Which occupied and virtual blocks of T1 and T2 matter: 8 electrons in 8 orbitals of propynal with its C2–C3 bond stretched to 1.60 Å

Propynal (C₃H₂O, SMILES C#CC=O, with its heavy atoms numbered from the left), with its C2–C3 bond stretched from 1.43 to 1.60 Å. Bond lengths in Å: C1–C2, C3–O 1.20; C3–H6 1.11. We keep 8 electrons in 8 localized RHF/6-31G orbitals, and freeze the other 20. Filled in the mean field: 1 = σ(C3–O), 2 = σ(C3–H6), 3 = π(C3–O), 4 = π(C1–C2). Empty: 5 = π*(C3–O), 6 = π*(C1–C2), 7 = σ*(C3–H6), 8 = σ*(C3–O).

H = Σ h_pq E_pq + ½ Σ (pq|rs)(E_pq E_rs − δ_qr E_ps), where E_pq = a_p†a_q + b_p†b_q, and a and b annihilate up and down electrons. Our bounds are for this finite model, defined by these rounded integrals, with h_pq = h_qp, (pq|rs) = (qp|rs) = (rs|pq) and all others zero. Repulsion integrals under 15 were replaced by their mean field. All energies are in millihartree.
h11 = −4618, h22 = −3433, h33 = −3405, h44 = −2147, h55 = −3153, h66 = −1774, h77 = −2544, h88 = −2944, h12 = −104, h17 = −25, h18 = 59, h27 = −426, h28 = −112, h34 = −87, h35 = −7, h36 = −72, h45 = −173, h46 = 255, h56 = 63, h78 = −51
(11|11) = 904, (11|22) = 412, (11|33) = 625, (11|44) = 208, (11|55) = 583, (11|66) = 208, (11|77) = 421, (11|88) = 763, (22|22) = 701, (22|33) = 362, (22|44) = 214, (22|55) = 444, (22|66) = 213, (22|77) = 639, (22|88) = 436, (33|33) = 568, (33|44) = 199, (33|55) = 528, (33|66) = 199, (33|77) = 361, (33|88) = 571, (44|44) = 467, (44|55) = 228, (44|66) = 480, (44|77) = 210, (44|88) = 215, (55|55) = 557, (55|66) = 228, (55|77) = 433, (55|88) = 567, (66|66) = 518, (66|77) = 208, (66|88) = 215, (77|77) = 634, (77|88) = 439, (88|88) = 702
(13|13) = 73, (15|15) = 28, (18|18) = 176, (23|23) = 15, (25|25) = 36, (27|27) = 158, (28|28) = 25, (35|35) = 166, (38|38) = 32, (46|46) = 138, (57|57) = 23, (58|58) = 43, (78|78) = 24
(11|17) = −15, (11|18) = −97, (11|27) = 104, (11|28) = 43, (11|35) = −73, (11|36) = 38, (11|45) = 42, (11|46) = −44, (22|17) = 20, (22|18) = 74, (22|27) = 20, (22|28) = −15, (22|34) = 23, (22|35) = 101, (22|45) = 34, (22|46) = −45, (33|18) = −75, (33|27) = 74, (33|28) = 28, (33|35) = −93, (33|36) = 32, (33|45) = 37, (33|46) = −39, (44|18) = 20, (44|27) = 25, (44|35) = 33, (44|36) = −18, (44|45) = −37, (44|56) = 15, (55|27) = 104, (55|28) = 15, (55|34) = 18, (55|36) = 27, (55|45) = 41, (55|46) = −50, (66|18) = 19, (66|27) = 26, (66|35) = 32, (66|36) = −21, (66|45) = −39, (77|17) = 15, (77|18) = 68, (77|34) = 21, (77|35) = 86, (77|45) = 32, (77|46) = −43, (88|18) = −60, (88|27) = 109, (88|28) = 28, (88|34) = 15, (88|35) = −42, (88|36) = 32, (88|45) = 41, (88|46) = −46
(12|18) = 15, (13|25) = 19, (13|58) = 49, (15|38) = 29, (18|27) = 32, (18|35) = 130, (23|25) = 23, (23|57) = 16, (25|37) = 16, (25|57) = 25, (25|58) = 17, (27|35) = 35, (27|78) = −15, (28|35) = −15, (28|78) = 17, (34|35) = 16, (35|56) = 15, (46|56) = −19

We want the energy E of the lowest singlet to within 1, using only some blocks of the three-index conditions. A block takes each factor from one class of the mean field's orbitals: occupied (o), {1,2,3,4}; virtual (v), {5,6,7,8}. The variational 2-RDM (two-electron reduced density matrix) lower bound, or bootstrap, is a semidefinite program. Its unknowns are the one- and two-body moments (expectation values), and it minimizes ⟨H⟩ under conditions that the true state meets. The moments that it finds, the minimizer, need not be those of any state. They can be taken real, and averaged over spin rotations and the changes of orbitals' signs that leave H unchanged. We start with the sum rules ⟨N⟩ = 8, ⟨E_pq N⟩ = 8⟨E_pq⟩ and ⟨S²⟩ = 0, and with ⟨O†O⟩ ≥ 0 for every O that removes two electrons (the P condition), adds two (Q) or moves one (G). At each step we try further conditions, shortlist them, and from that list keep the cheapest that meets the target, or else the cheapest that gains at least nine tenths as much as the best. A new block can be a matrix of its own, or share one with other blocks, which adds the entries between them. If it joins the last matrix that we kept, we count only the rise in cost.

For orbital 1, say, α1 = a1†a1, β1 = b1†b1, α1′ = 1 − α1, n1 = E11, m1 = 2 − n1, S1 is its spin, and z1 and d1 project on zero and double occupation. A configuration lists the number of electrons in each orbital. The upper bound comes from a truncated configuration-interaction (CI) trial state, here multireference CISD (up to two electrons moved from 22220000, 22022000 or 22200200), at −16766.58. Its main configurations, with their weights rounded down, are 22220000 91.3%, 22022000 3.2%, 22200200 2.7%, 12121001 0.76%, 20220020 0.69%, 22121000 0.29%. We build several such states with the help of full CI, which is affordable here, and pick one with a small error. Full CI also guides the search, by showing how much is left to gain. Numbers are computed in floating point unless they are called proved. Proved bounds are rounded outwards. Unproved energies and gains can be off by 1 in their last digit, as we round them so that they add up. Working uses the printed numbers, an expectation value given without working uses the unrounded moments, and a 0 may be a small number rounded.

Step 1. P, Q and G give −16775.40, which leaves a gap of 8.82. We show a few of the moments, rounded, in units of 10⁻⁴. We mostly pick ones that differ a lot from the trial state's, or that a test below depends on.
moment | meaning | trial state | minimizer
d7 | σ*(C3–H6) doubly occupied | 74 | 105
m1n8 | holes in σ(C3–O) times electrons in σ*(C3–O) | 190 | 251
m4n5 | holes in π(C1–C2) times electrons in π*(C3–O) | 54 | 574
n5n6 | electrons in π*(C3–O) times electrons in π*(C1–C2) | 52 | 563
n5n8 | electrons in π*(C3–O) times electrons in σ*(C3–O) | 96 | 152
E72² | a pair from σ(C3–H6) to σ*(C3–H6) | −1699 | −1932
E32E75 | electrons from σ(C3–H6) to π(C3–O) and from π*(C3–O) to σ*(C3–H6) | −229 | −380
Against the trial state, the minimizer changes the terms of H that move no electrons by +15.2. Among the others, it saves most on moving a pair from σ(C3–H6) to σ*(C3–H6) (−3.7), then two electrons from σ(C3–O) and π(C3–O) to π*(C3–O) and σ*(C3–O) (−3.6), then a pair from σ(C3–O) to σ*(C3–O) (−2.7).
With K = n5 + n6 + n7 + n8 electrons excited, ⟨K(K − 1)⟩/⟨K⟩ would be 1 for double excitations alone. It is 1.08 in the trial state and 2.31 in the minimizer, whose excitations come in larger bunches.

To find the numbered tests, we scan thousands of simple three-index inequalities at the minimizer, and pick a few that it breaks, favouring short ones with a large estimated gain.

Erdahl's T2 condition is ⟨O†O + OO†⟩ ≥ 0 for any sum O of products of a creator followed by two annihilators. The three-body terms cancel.
(1) This tests a diagonal element of T2 on σ(C3–O), π*(C3–O) and σ*(C3–O), with u = E51a8, writing (u,v) for ⟨u†v + vu†⟩.
(u,u) = ⟨n8 + ½ m1n5 − ½ m1n8 − ½ n5n8 − 2 S1·S5⟩ = 172 + ½(126) − ½(251) − ½(152) − 2(28) = −22.5, which is impossible. The trial state gives 14.

(2) This tests the amplitude for moving two electrons from σ(C3–H6) and π*(C3–O) to π(C3–O) and σ*(C3–H6) with the T2 operators u = b7†a2a7 and v = b5†a3a7.
(u,u) = ⟨α2α7β7′ + α2′α7′β7⟩ = ⟨½ n7 − d7 + ⅔ S2·S7⟩ = ½(221) − 105 + ⅔(−1) ≈ 4.8
(v,v) = ⟨α3β5′α7 + α3′β5α7′⟩ = ⟨½ n7 + ¼ m3n5 − ¼ m3n7 − ¼ n5n7 + ⅓ S3·S5 + ⅓ S3·S7 + ⅓ S5·S7⟩ = ½(221) + ¼(1719) − ¼(147) − ¼(151) + ⅓(−64) + ⅓(4) + ⅓(−21) ≈ 439
(u,v) = ⟨−a3†b7†b5a2⟩ = ⟨−⅓ E32E75 − ⅙ E72E35⟩ = −⅓(−380) − ⅙(164) ≈ 99
For O = 6u − v, (O,O) = 36(4.8) + 439 − 12(99) ≈ −576, which is impossible. The trial state gives 65.

T1 is like T2, but for products of three annihilators.
A condition's cost is its number of Lagrange multipliers: one for an equation or inequality, and r(r + 1)/2 for each spin block with r rows, which makes 6304 for P, Q and G. Its least eigenvalue is that of its matrix at the current minimizer, in the moments' units, with a row for each distinct product of operators. Its gain is the rise in the bound when we add it and solve again.
condition | cost | least eigenvalue | gain
T1 on ooo | 220 | 9284 | 0.00
T1 on oov | 2380 | −27 | 1.81
T1 on ovv | 2380 | −40 | 1.71
T1 on vvv | 220 | 9266 | 0.00
T2 on o†oo | 2380 | −19 | 0.19
T2 on o†ov | 10336 | −42 | 1.69
T2 on o†vv | 2380 | 9259 | 0.00
T2 on v†oo | 2380 | 9265 | 0.00
T2 on v†ov | 10336 | −39 | 2.12
T2 on v†vv | 2380 | −26 | 0.17
We keep T2 on v†ov, and the gap falls to 6.70.

Step 2.
moment | meaning | trial state | minimizer
z2 | σ(C3–H6) empty | 78 | 107
m3n6 | holes in π(C3–O) times electrons in π*(C1–C2) | 58 | 577
m4n5 | holes in π(C1–C2) times electrons in π*(C3–O) | 54 | 595
n5n6 | electrons in π*(C3–O) times electrons in π*(C1–C2) | 52 | 589
E51E83 | electrons from σ(C3–O) to π*(C3–O) and from π(C3–O) to σ*(C3–O) | 163 | 18
⟨K(K − 1)⟩/⟨K⟩ is 2.14, against 1.08 in the trial state.

(3) This tests the amplitude for moving two electrons from σ(C3–H6) and π*(C3–O) to π(C3–O) and σ*(C3–H6) with the T2 operators u = b2†a2a7, v = b2†a3a5 and w = b3†a2a5.
(u,u) = ⟨α2β2′α7 + α2′β2α7′⟩ = ⟨½ m2 − z2 + ⅔ S2·S7⟩ = 4
(v,v) = ⟨β2′α3α5 + β2α3′α5′⟩ = ⟨½ m3 − ¼ m2m3 + ¼ m2n5 − ¼ m3n5 + ⅓ S2·S3 + ⅓ S2·S5 + ⅓ S3·S5⟩ = 26
(w,w) = ⟨α2β3′α5 + α2′β3α5′⟩ = ⟨½ m2 − ¼ m2m3 − ¼ m2n5 + ¼ m3n5 + ⅓ S2·S3 + ⅓ S2·S5 + ⅓ S3·S5⟩ = 419
(u,v) = ⟨a2†a7†a5a3⟩ = ⟨⅙ E23E75 − ⅙ E73E25⟩ = −3
(u,w) = ⟨−a7†b3†b2a5⟩ = ⟨−⅓ E32E75 − ⅙ E72E35⟩ = 77
(v,w) = ⟨−a3†b3†b2a2⟩ = ⟨−½ E32²⟩ = −64
For O = 5u − v − w, (O,O) = 25(4) + 26 + 419 − 10(−3) − 10(77) + 2(−64) = −323, which is impossible. The trial state gives 119.

(4) This tests a diagonal element of T1 on π(C3–O), π(C1–C2) and π*(C1–C2), with u = a3a4a6.
(u,u) = ⟨α3α4α6 + α3′α4′α6′⟩ = ⟨½ n6 + ¼ m3m4 − ¼ m3n6 − ¼ m4n6 + ⅓ S3·S4 + ⅓ S3·S6 + ⅓ S4·S6⟩ = ½(621) + ¼(526) − ¼(577) − ¼(1210) + ⅓(−13) + ⅓(−6) + ⅓(−2) = −11.75, which is impossible. The trial state gives 0.1.

From here on we list a block on its own only if its least eigenvalue is negative, and among the six lowest for single blocks. We try only a few shared matrices: up to five that add a block to the last matrix that we kept and, from step 3, up to two that pair new blocks of the other type, T1 or T2. Where there are more to choose from, we compare their least eigenvalues, and favour low ones. We solve with 14 conditions, and list 10.
condition | cost | least eigenvalue | gain
T1 on oov | 2380 | −16 | 0.66
T1 on ovv | 2380 | −18 | 0.63
T2 on o†oo | 2380 | −13 | 0.09
T2 on o†ov | 10336 | −23 | 1.04
T2 on v†vv | 2380 | −0.40 | 0.00
T2 on v†ov and o†oo in one matrix | 12108 | −29 | 1.56
T2 on v†ov and o†ov in one matrix | 30816 | −38 | 2.91
T2 on v†ov and o†vv in one matrix | 12108 | −95 | 0.97
T2 on v†ov and v†oo in one matrix | 12108 | −7.3 | 0.26
T2 on v†ov and v†vv in one matrix | 12108 | −25 | 0.46
We keep T2 on v†ov and o†ov in one matrix, and the gap falls to 3.79.

Step 3.
moment | meaning | trial state | minimizer
m2m4 | holes in σ(C3–H6) times holes in π(C1–C2) | 10 | 364
m2n6 | holes in σ(C3–H6) times electrons in π*(C1–C2) | 10 | 359
m2n7 | holes in σ(C3–H6) times electrons in σ*(C3–H6) | 318 | 365
E52² | a pair from σ(C3–H6) to π*(C3–O) | −371 | −509
E81E53 | electrons from σ(C3–O) to σ*(C3–O) and from π(C3–O) to π*(C3–O) | −1578 | −1653
⟨K(K − 1)⟩/⟨K⟩ is 1.97, against 1.08 in the trial state.

(5) This tests the amplitude for moving a pair from σ(C3–H6) to π*(C3–O) with the T1 operators u = a2b2a7, v = a3b3a7 and w = a5b5a7.
(u,u) = ⟨α2β2α7 + α2′β2′α7′⟩ = ⟨½ n7 + z2 − ½ m2n7⟩ = ½(189) + 90 − ½(365) = 2
(v,v) = ⟨α3β3α7 + α3′β3′α7′⟩ = ⟨½ n7 + z3 − ½ m3n7⟩ = ½(189) + 369 − ½(78) = 424.5
(w,w) = ⟨α5β5α7 + α5′β5′α7′⟩ = ⟨1 − n5 − ½ n7 + d5 + ½ n5n7⟩ = 10000 − 911 − ½(189) + 375 + ½(89) = 9414
(u,v) = ⟨a3†b3†b2a2⟩ = ⟨½ E32²⟩ = ½(87) = 43.5
(u,w) = ⟨a5†b5†b2a2⟩ = ⟨½ E52²⟩ = ½(−509) = −254.5
(v,w) = ⟨a5†b5†b3a3⟩ = ⟨½ E53²⟩ = ½(−3680) = −1840
For O = 20u + 2v + w, (O,O) = 400(2) + 4(424.5) + 9414 + 80(43.5) + 40(−254.5) + 4(−1840) = −2148, which is impossible. The trial state gives 1017.

(6) This tests the amplitude for moving a pair from π(C1–C2) to π*(C1–C2) with the T2 operators u = b2†a4b4 and v = b2†a6b6.
(u,u) = ⟨β2′α4β4 + β2α4′β4′⟩ = ⟨½ m2 + z4 − ½ m2m4⟩ = ½(217) + 295 − ½(364) = 221.5
(v,v) = ⟨β2′α6β6 + β2α6′β6′⟩ = ⟨1 − ½ m2 − n6 + d6 + ½ m2n6⟩ = 10000 − ½(217) − 611 + 295 + ½(359) = 9755
(u,v) = ⟨a6†b6†b4a4⟩ = ⟨½ E64²⟩ = ½(−3362) = −1681
For O = 6u + v, (O,O) = 36(221.5) + 9755 + 12(−1681) = −2443, which is impossible. The trial state gives 3134.

We solve with 14 conditions, and list 8.
condition | cost | least eigenvalue | gain
T1 on oov | 2380 | −4.6 | 0.15
T1 on ovv | 2380 | −3.0 | 0.08
T2 on v†ov, o†ov and o†oo in one matrix | 21836 | −11 | 1.00
T2 on v†ov, o†ov and o†vv in one matrix | 21836 | −102 | 1.04
T2 on v†ov, o†ov and v†oo in one matrix | 21836 | −105 | 0.62
T2 on v†ov, o†ov and v†vv in one matrix | 21836 | −9.2 | 0.76
T1 on oov and vvv in one matrix | 3976 | −75 | 0.57
T1 on ooo and ovv in one matrix | 3976 | −67 | 0.41
We keep T2 on v†ov, o†ov and o†vv in one matrix, and the gap falls to 2.75.

Step 4. The unit is now 10⁻⁵.
moment | meaning | trial state | minimizer
m1n8 | holes in σ(C3–O) times electrons in σ*(C3–O) | 1898 | 2133
m4n5 | holes in π(C1–C2) times electrons in π*(C3–O) | 544 | 1893
n5n6 | electrons in π*(C3–O) times electrons in π*(C1–C2) | 524 | 1755
E53m1 | an electron from π(C3–O) to π*(C3–O), times holes in σ(C3–O) | −105 | −254
E81E53 | electrons from σ(C3–O) to σ*(C3–O) and from π(C3–O) to π*(C3–O) | −15782 | −16402
Against the trial state, the minimizer changes the terms of H that move no electrons by +7.00. Among the others, it saves most on moving two electrons from σ(C3–O) and π(C3–O) to π*(C3–O) and σ*(C3–O) (−1.82), then a pair from σ(C3–H6) to σ*(C3–H6) (−1.23), then a pair from σ(C3–O) to σ*(C3–O) (−1.20).
⟨K(K − 1)⟩/⟨K⟩ is 1.30, against 1.08 in the trial state.

(7) This tests the amplitude for moving two electrons from σ(C3–H6) and π*(C3–O) to π(C3–O) and σ*(C3–O) with the T1 operators u = a1a3a8, v = a1a5a8 and w = a1a2a5.
(u,u) = ⟨α1α3α8 + α1′α3′α8′⟩ = ⟨½ n8 + ¼ m1m3 − ¼ m1n8 − ¼ m3n8 + ⅓ S1·S3 + ⅓ S1·S8 + ⅓ S3·S8⟩ = 11
(v,v) = ⟨α1α5α8 + α1′α5′α8′⟩ = ⟨½ m1 − ¼ m1n5 − ¼ m1n8 + ¼ n5n8 + ⅓ S1·S5 + ⅓ S1·S8 + ⅓ S5·S8⟩ = 11
(w,w) = ⟨α1α2α5 + α1′α2′α5′⟩ = ⟨½ n5 + ¼ m1m2 − ¼ m1n5 − ¼ m2n5 + ⅓ S1·S2 + ⅓ S1·S5 + ⅓ S2·S5⟩ = 4109
(u,v) = ⟨−a5†a3α1′ + a5†a3α8⟩ = ⟨−⅙ E53m1 + ⅙ E53n8 − ⅙ E51E13 − ⅙ E83E58⟩ = 15
(u,w) = ⟨a3†a8†a5a2⟩ = ⟨⅙ E32E85 − ⅙ E82E35⟩ = 221
(v,w) = ⟨a8†a2α1′ − a8†a2α5⟩ = ⟨⅙ E82m1 − ⅙ E82n5 + ⅙ E81E12 + ⅙ E52E85⟩ = −189
For O = 10u − 9v − w, (O,O) = 100(11) + 81(11) + 4109 − 180(15) − 20(221) + 18(−189) = −4422, which is impossible. The trial state gives 1368.

We solve with 12 conditions, and list 7.
condition | cost | least eigenvalue | gain
T1 on oov | 2380 | −19 | 0.05
T1 on ovv | 2380 | −24 | 0.08
T2 on v†ov, o†ov, o†vv and o†oo in one matrix | 26508 | −125 | 1.21
T2 on v†ov, o†ov, o†vv and v†oo in one matrix | 26508 | −46 | 0.43
T2 on v†ov, o†ov, o†vv and v†vv in one matrix | 26508 | −71 | 0.67
T1 on oov and ovv in one matrix | 9432 | −56 | 0.43
T1 on oov and vvv in one matrix | 3976 | −42 | 0.21
We keep T2 on v†ov, o†ov, o†vv and o†oo in one matrix, and the gap falls to 1.54.

Step 5. The unit is now 10⁻⁴.
moment | meaning | trial state | minimizer
m3n6 | holes in π(C3–O) times electrons in π*(C1–C2) | 58 | 91
m4n5 | holes in π(C1–C2) times electrons in π*(C3–O) | 54 | 90
n5n6 | electrons in π*(C3–O) times electrons in π*(C1–C2) | 52 | 86
E72² | a pair from σ(C3–H6) to σ*(C3–H6) | −1699 | −1767
E81E53 | electrons from σ(C3–O) to σ*(C3–O) and from π(C3–O) to π*(C3–O) | −1578 | −1629

We solve with 10 conditions, and list 6.
condition | cost | least eigenvalue | gain
T1 on oov | 2380 | −0.11 | 0.00
T1 on ovv | 2380 | −0.05 | 0.00
T2 on v†ov, o†ov, o†vv, o†oo and v†oo in one matrix | 31180 | −6.2 | 0.36
T2 on v†ov, o†ov, o†vv, o†oo and v†vv in one matrix | 31180 | −4.3 | 0.43
T1 on oov and ovv in one matrix | 9432 | −1.5 | 0.05
T1 on ooo and oov in one matrix | 3976 | −0.12 | 0.00
The last addition has cut the gain of T1 on ovv from 0.08 to 0.00. We keep T2 on v†ov, o†ov, o†vv, o†oo and v†vv in one matrix, and the gap falls to 1.11.

Step 6.
moment | meaning | trial state | minimizer
m3n6 | holes in π(C3–O) times electrons in π*(C1–C2) | 58 | 80
m4n5 | holes in π(C1–C2) times electrons in π*(C3–O) | 54 | 78
n5n6 | electrons in π*(C3–O) times electrons in π*(C1–C2) | 52 | 74
E72² | a pair from σ(C3–H6) to σ*(C3–H6) | −1699 | −1762
E81E53 | electrons from σ(C3–O) to σ*(C3–O) and from π(C3–O) to π*(C3–O) | −1578 | −1613

We solve with 8 conditions, and list 4.
condition | cost | least eigenvalue | gain
T1 on ovv | 2380 | −0.11 | 0.00
T2 on v†ov, o†ov, o†vv, o†oo, v†vv and v†oo in one matrix | 35852 | −1.4 | 0.25
T1 on oov and vvv in one matrix | 3976 | −0.14 | 0.00
T1 on oov and ovv in one matrix | 9432 | −0.12 | 0.00
We keep T2 on v†ov, o†ov, o†vv, o†oo, v†vv and v†oo in one matrix, and the gap falls to 0.86.

T2′ extends T2 by letting each of its two squares add its own single annihilators, on any of the same orbitals, to O.
These six additions cost 156528, and meet the target. For comparison, P, Q and G would leave 2.25 with all of T1 at a cost of 15792, or 0.86 with all of T2′ at a cost of 164856.

For the conditions that we kept, the Lagrange multipliers write H as a constant plus terms with nonnegative expectation values (a sum-of-squares certificate, too long to print). Rounding them and the trial state, checking in exact arithmetic and rounding the result outwards proves −16767.44 ≤ E ≤ −16766.57.
Evaluating the certificate in the trial state shows where the remaining gap is, rounded so as to add up: 0.03 in P, 0.01 in Q, 0.21 in G and 0.61 in T2 on v†ov, o†ov, o†vv, o†oo, v†vv and v†oo in one matrix. Full CI gives −16767.31, so 0.73 of the gap is the trial state's own error.